Sum-rule bounds on the π polarizability of 1,2,5-thiadiazole

1,2,5-Thiadiazole, C₂H₂N₂S, is the planar ring S–N–CH–CH–N, numbered 1 to 5 in that order. The ring atoms lie on a circle in the yz plane, with z pointing from its centre to S1 and numbers increasing from +z towards +y, and outside bonds are radial. Its bonds, and their symmetric copies, are S1–N2 = 1.66, N2–C3 = 1.31, C3–C4 = 1.44 and C–H = 1.09 Å. Ĥ is the Coulomb Hamiltonian of 6 π electrons (38 more are frozen) in 5 orbitals: π₁² π₂² π₃² of Hartree–Fock (RHF) in cc-pVDZ, and the 2 virtual π combinations closest to the STO-3G space. Its rounded integrals define a finite-basis problem, not the continuum one. Energies are in Eh, with totals counted from E(RHF) = −583.302 Eh. The Fock levels are π₁ −0.596 (26% on S1), π₂ −0.428 (38% each on N2 and N5), π₃ −0.369 (59% on S1), π₄ 0.160 (29% each on N2 and N5) and π₅ 0.312 (38% each on C3 and C4). Percentages are uncertified weights of orbitals on atoms and, below, of vectors in excitations i → a of the RHF determinant (only the largest are listed).

ψ is the lowest of 28 ¹A₁ states (in C₂v). An excited state n, at ω above it, has strength s = |⟨n|Z|ψ⟩|², where Z sums the electrons' coordinates. Bound α_zz = 2Σs/ω, and likewise α_yy, in atomic units, from the sums m_k = Σsωᵏ, which are expectation values in ψ, and a sharp floor under ω. Bounds are rounded outwards. Widths are taken from the printed bounds; other table entries, intermediate steps and diagnostics use unrounded values.

Z takes ψ into 27 excited ¹A₁ states, as 66% π₃ → π₄ and 26% π₂ → π₅. The lowest (67% π₃ → π₄) has ω ≥ Δ = 0.283. Both ψ and Δ come from an untimed diagonalization, and are then verified. The sums are m₀ = 3.86906, m₁ = 1.66080, m₂ = 0.775207 and m₃ = 0.393056. Putting every ω at Δ gives Unsöld's α_zz ≤ 2m₀/Δ = 7.7381/0.283 ≈ 27.4. The mean is a₁ = m₁/m₀ = 0.42925, so by convexity α_zz ≥ 7.7381/0.42925 ≈ 18.0. With the variance b₁² = m₂/m₀ − a₁² ≈ 0.01610, the worst case is a 2×2 matrix with elements a₁, b₁ and a* that has one level at Δ. That needs a* = 0.283 + 0.01610/(0.42925 − 0.283) ≈ 0.3931, so α_zz ≤ 7.7381/(0.42925 − 0.01610/0.3931) ≈ 20.0. From m₃ the true element is a₂ ≈ 0.5385, and 7.7381/(0.42925 − 0.01610/0.5385) ≈ 19.37 is a lower bound again. In general the sums through m_2k fix k Lanczos steps, and α_zz = 2m₀/(a₁ − b₁²/(a₂ − b₂²/…)). As the derivatives of 1/ω alternate in sign, this is too low when cut off after a_k (Gauss), and too high when closed by the a* that puts a pole at Δ (Radau):
k | a_k | b_k | a* | α_zz ≥ | ≤ | width/middle
1 | 0.4293 | 0.1269 | 0.3931 | 18.0 | 20.0 | 11%
2 | 0.5385 | 0.2565 | 0.7357 | 19.37 | 19.68 | 1.6%
3 | 0.9529 | 0.3033 | 0.7066 | 19.592 | 19.634 | 0.21%
4 | 1.188 | 0.5168 | 0.8383 | 19.6154 | 19.6249 | 0.048%
5 | 1.184 | 0.6224 | 1.404 | 19.6213 | 19.6239 | 0.013%

The 5 steps take 0.2 ms. At k = 2, Gauss puts the rounded strengths 2.699 at 0.346 and 1.170 at 0.622, and Radau 1.405 at 0.283, 2.378 at 0.498 and 0.087 at 0.923. The uncertified spectrum's main lines are 1.19 at 0.283 (67% π₃ → π₄), 0.948 at 0.390 (29% π₁ → π₄) and 1.54 at 0.534 (52% π₂ → π₅). Radau's pole at Δ gives 50% of its bound, and the real level 43% of α_zz. The upper side has 16% of the unrounded slack. The oscillator strengths sum to 2m₁ = 3.32, against 6 active electrons.

Y takes ψ into 22 excited ¹B₂ states, as 63% π₂ → π₄ and 30% π₃ → π₅. The lowest (62% π₂ → π₄) has ω ≥ Δ = 0.409. Here m₀ = 2.472, so α_yy ≤ 4.943/0.409 ≈ 12.1, and then:
k | a_k | b_k | a* | α_yy ≥ | ≤ | width/middle
1 | 0.4578 | 0.05976 | 0.4822 | 10.79 | 10.98 | 1.7%
2 | 0.9672 | 0.2311 | 0.5191 | 10.887 | 10.898 | 0.10%
3 | 0.8987 | 0.4558 | 0.9563 | 10.8928 | 10.8949 | 0.019%

By each table's last row, the difference α_zz − α_yy lies in [8.7264, 8.7311], and its sign is settled at k = 1. At a frequency ν < 0.283, 2/ω becomes 1/(ω − ν) + 1/(ω + ν). At k = 5, the ν² coefficient of α_zz lies in [158.39, 158.89], and α_zz(ν) in:
ν | k = 1 | k = 2 | k = 5
0.085 | [18.7, 21.4] | [20.45, 20.95] | [20.8552, 20.8629]
0.17 | [21.3, 27.5] | [24.6, 26.6] | [26.144, 26.223]
0.25 | [27.2, 64.0] | [37.2, 58.2] | [51.2, 54.8]